Gap of an XYZ ferromagnet at its factorizing field on the rectangular lattice

Spins ½ sit on the rectangular lattice (each site has 2 horizontal bonds and 2 vertical bonds). H sums a term h over the bonds: P + 2Q on horizontal bonds and (1/2)P + Q on vertical bonds, where P projects on 3|↑↑⟩ − 5|↓↓⟩ and Q on the singlet. Bound the least nonzero level Δ in the limit of large tori.

All bounds are rounded outwards (lower ones down, upper ones up). The percentage width comes from the printed bounds.

In Pauli matrices, h = 3/4 − (49/68)XX′ − (19/68)YY′ − (1/4)ZZ′ − (2/17)(Z + Z′) on horizontal bonds and h = 3/8 − (49/136)XX′ − (19/136)YY′ − (1/8)ZZ′ − (1/17)(Z + Z′) on vertical bonds. The two uniform products of |↑⟩ ± (√15/5)|↓⟩ have zero energy, and overlap by 1/4 per site.

Upper bounds. Call one ground state's spin 0 and the orthogonal spin 1. Then h on horizontal bonds gives 01 the energy 49/34 and 11 the energy 2/17, with amplitude −19/34 for 01 ↔ 10 and −√15/17 for 01 ↔ 11; h on vertical bonds gives 01 the energy 49/68 and 11 the energy 1/17, with amplitude −19/68 for 01 ↔ 10 and −√15/34 for 01 ↔ 11. Waves of a few flips become orthogonal to both ground states on large tori. One flip spread evenly over all sites costs 2 × 15/17 + 2 × 15/34 = 45/17. The normalized uniform waves of one flip, two on horizontal bonds and two on vertical bonds have the matrix [[45/17,−2√15/17,−√15/17], [−2√15/17,100/17,0], [−√15/17,0,247/34]], whose lowest level gives Δ ≤ 2.58. Bloch waves of all configurations within 1, 2 moves of one flip (3, 13 per cell, 0.04 s) give 2.58, 2.56, and 96.8% of the best one's weight is on single flips. Allowing up to 5 moves gains nothing in the first 3 digits.

Lower bounds come from H² ≥ γH. In H², products of disjoint bonds are ≥ 0, and adjacent ones obey {h,h′} ≥ −c(h + h′), with c set by the worse parity sector of three spins:
horizontal then horizontal, on ↓↑↑, ↑↓↑, ↑↑↓, ↓↓↓: h + h′ = [[43,−34,0,−15], [−34,68,−34,0], [0,−34,43,−15], [−15,0,−15,50]]/34, {h,h′} = [[612,−1462,1381,−885], [−1462,2312,−1462,1020], [1381,−1462,612,−885], [−885,1020,−885,1250]]/1156, c = 0.5260 ≤ 0.526
horizontal then vertical, on ↓↑↑, ↑↓↑, ↑↑↓, ↓↓↓: h + h′ = [[77,−68,0,−15], [−68,102,−34,0], [0,−34,52,−30], [−15,0,−30,75]]/68, {h,h′} = [[612,−1462,1381,−885], [−1462,2312,−1462,1020], [1381,−1462,612,−885], [−885,1020,−885,1250]]/2312, c = 0.3741 ≤ 3/8
vertical then vertical, on ↓↑↑, ↑↓↑, ↑↑↓, ↓↓↓: h + h′ = [[43,−34,0,−15], [−34,68,−34,0], [0,−34,43,−15], [−15,0,−15,50]]/68, {h,h′} = [[612,−1462,1381,−885], [−1462,2312,−1462,1020], [1381,−1462,612,−885], [−885,1020,−885,1250]]/4624, c = 0.2630 ≤ 0.263
Also h ≤ h² ≤ 2h on horizontal bonds and (1/2)h ≤ h² ≤ h on vertical bonds. So the weakest bonds, the horizontal ones, are left with γ = 1 − 4 × 3/8 − 2 × 0.526 ≈ −1.6, which proves nothing.

Knabe's argument squares the star of bonds at each site, which counts each adjacent pair once and each h² twice. The star of 4 has gap ≥ 0.631. Then the weakest bonds, the horizontal ones, are left with γ = 0.631 + 0.631 − 2 ≈ −0.74, which proves nothing.
The squares of bonds have gap ≥ 0.976 (a root of 1156x⁴ − 12138x³ + 42516x² − 59445x + 27756). Square each instead, correct the count of h², and pay c for the adjacent pairs left over. Then the weakest bonds, the horizontal ones, are left with γ = 2 × 0.976 − 2 − 2 × 0.526 ≈ −1.1, which proves nothing.

A semidefinite program instead splits H² − γH, sharing out its nearby products and each P and Q among clusters so that every cluster's operator is ≥ 0:
clusters added | shapes so far | unknown weights | Δ ≥ | seconds
three connected sites | 3 | 8 | fails (≈ −0.95) | 0.02
a site with its neighbours and all their mutual bonds | 4 | 15 | 0.490 | 0.05
loops of 4 sites | 5 | 22 | 1.11 | 0.06
all connected sets of 4 | 13 | 76 | 1.19 | 0.1
all connected sets of 5 | 33 | 324 | 1.57 | 0.7
two loops with a common bond, up to 7 sites | 35 | 352 | 2.11 | 0.8
Without the products of disjoint bonds, the last row would give 0.507.

So 2.11 ≤ Δ ≤ 2.56, a width of 18% of the upper bound.